Certifying the spin gap of tetracene in the Pariser–Parr–Pople model

The molecule is C₁₈H₁₂, with the SMILES c1ccc2cc3cc4ccccc4cc3cc2c1. Its 18 carbons, numbered in that order, have one π orbital each, and the 21 bonds are 1–2–…–18, 1–18, 4–17, 6–15 and 8–13. The Hamiltonian is H = −t Σ hᵢⱼ + U Σ nᵢ↑nᵢ↓ + Σ Vᵢⱼ(nᵢ − 1)(nⱼ − 1), where hᵢⱼ = Σσ (c†ᵢσ cⱼσ + h.c.) hops along a bond. Here t = 2.4 eV and U = 11.26 eV. The geometry is idealized as flat, with bonds of 1.4 Å and regular rings. The last sum has each pair of atoms once. At r Å apart, Vᵢⱼ is Ohno's form U/√(1 + (Ur/14.4)²) rounded to 0.01 eV, which at the shortest distances gives 7.59 eV at 1.40 Å, 5.25 eV at 2.425 Å and 4.68 eV at 2.80 Å.

For 18 π electrons in this finite lattice model, E(M) is the lowest energy with Sᶻ = M, that is, with total spin at least M. Is the ground state a singlet, and by what margin?

Bounds are rounded outwards (lower ones down, upper ones up). Gaps and ratios come from the rounded numbers.

The Hückel levels are ±5.920, ±5.264, ±4.266, ±3.520, ±3.108, ±2.864, ±2.400, ±1.866 and ±0.708 eV, so 18 free electrons close a shell below a gap of 1.416 eV. Atoms 1, 3, 5, 7, 9, 11, 13, 15 and 17 form one sublattice, against nine in the other, so Ovchinnikov's rule suggests S = 0.

Free electrons have −59.83 eV at M = 0 and −58.42 eV at M = 1. With the interaction, matrix-product states of bond dimension 200 give E(0) ≤ −43.679 eV and E(1) ≤ −42.457 eV.

The trial states suggest Δ = E(1) − E(0) ≈ 1.222 eV, but a positive lower bound on Δ needs a lower bound on E(1) above −43.679 eV. We minimize ⟨H⟩ over moments for which ⟨A†B⟩ is a positive semidefinite matrix, and verify the dual solution in interval arithmetic. The sector enters as ⟨A†Z⟩ = 0 for Z = Σnᵢ − 18 and, for M = 1, the total Sᶻ − 1. Moments are averaged over particle–hole conjugation and the four permutations of the atoms that preserve H. Rung 0 draws A and B from 1, cᵢσ, nᵢ, nᵢ↑nᵢ↓, cᵢ↑cᵢ↓ and the spins Sᵢ, and each later rung adds a family, all together with adjoints, spin-rotated images and i ↔ j.

rung | added | moments | seconds | E(0) ≥ | E(1) ≥ | Δ ≥ | Δ ≤
0 | – | 210 and 357 | 0.2 | −59.834 | −58.419 | −14.740 | 17.377
1 | nᵢ↓cᵢ↑ on the 18 atoms | 271 and 479 | 0.3 | −52.379 | −51.280 | −7.601 | 9.922
2 | c†ᵢσ cⱼσ′ and cᵢσ cⱼσ′ on the 21 bonds | 703 and 1417 | 3.9 | −47.172 | −45.913 | −2.234 | 4.715
3 | Sᶻᵢcⱼ↑ + S⁻ᵢcⱼ↓ on the 21 bonds | 970 and 1947 | 8.6 | −46.318 | −45.290 | −1.611 | 3.861
4 | nᵢcⱼ↑ on the 21 bonds | 1417 and 2844 | 30 | −45.460 | −44.510 | −0.831 | 3.003
5 | c†ⱼ↓cᵢ↑cᵢ↓ on the 21 bonds | 2044 and 4101 | 66 | −45.279 | −44.331 | −0.652 | 2.822

No rung proves Δ > 0: the last leaves 1.874 eV between the bounds on E(1), which is 1.5 times the expected gap. The differences of each rung's two lower bounds, 1.099, 1.259, 1.028, 0.950 and 0.948 eV from rung 1 on, are only estimates. At rung 3, a rotation-invariant mixture with only ⟨S²⟩ ≥ 2 has 970 moments and gives E(1) ≥ −46.308 eV, a loss of 1.018 eV.

Some uncertified moments at rung 5, beside the symmetry-averaged trial states', are:

moment | M = 0, optimum | M = 0, trial | M = 1, optimum | M = 1, trial
⟨Sᶻ₁⟩ | 0.000 | 0.000 | 0.035 | 0.023
⟨Sᶻ₃⟩ | 0.000 | 0.000 | 0.059 | 0.047
⟨Sᶻ₄⟩ | 0.000 | 0.000 | 0.012 | −0.001
⟨Sᶻ₅⟩ | 0.000 | 0.000 | 0.146 | 0.198
⟨Sᶻ₆⟩ | 0.000 | 0.000 | −0.002 | −0.034
⟨h₁₂⟩ | 1.124 | 1.074 | 1.214 | 1.244
⟨h₁,₁₈⟩ | 1.382 | 1.459 | 1.255 | 1.280
⟨h₃₄⟩ | 1.042 | 0.970 | 1.116 | 1.146
⟨h₄₅⟩ | 1.154 | 1.186 | 1.034 | 0.913
⟨h₄,₁₇⟩ | 0.958 | 0.977 | 0.971 | 1.036
⟨h₅₆⟩ | 1.123 | 1.102 | 1.108 | 1.124
⟨h₆,₁₅⟩ | 0.911 | 0.943 | 0.908 | 0.855

For the plain Hubbard model on the same graph, in units of t, the first rungs give these lower bounds on Δ.

model | E(0) ≤ | E(1) ≤ | difference | rung 1 | rung 2 | rung 3
Hubbard, U = 1t | −20.722 | −20.217 | 0.505 | 0.207 | 0.207 | 0.342
Hubbard, U = 2t | −17.116 | −16.682 | 0.434 | −0.432 | −0.424 | 0.009
Hubbard, U = 4t | −11.747 | −11.441 | 0.306 | −1.521 | −1.495 | −0.555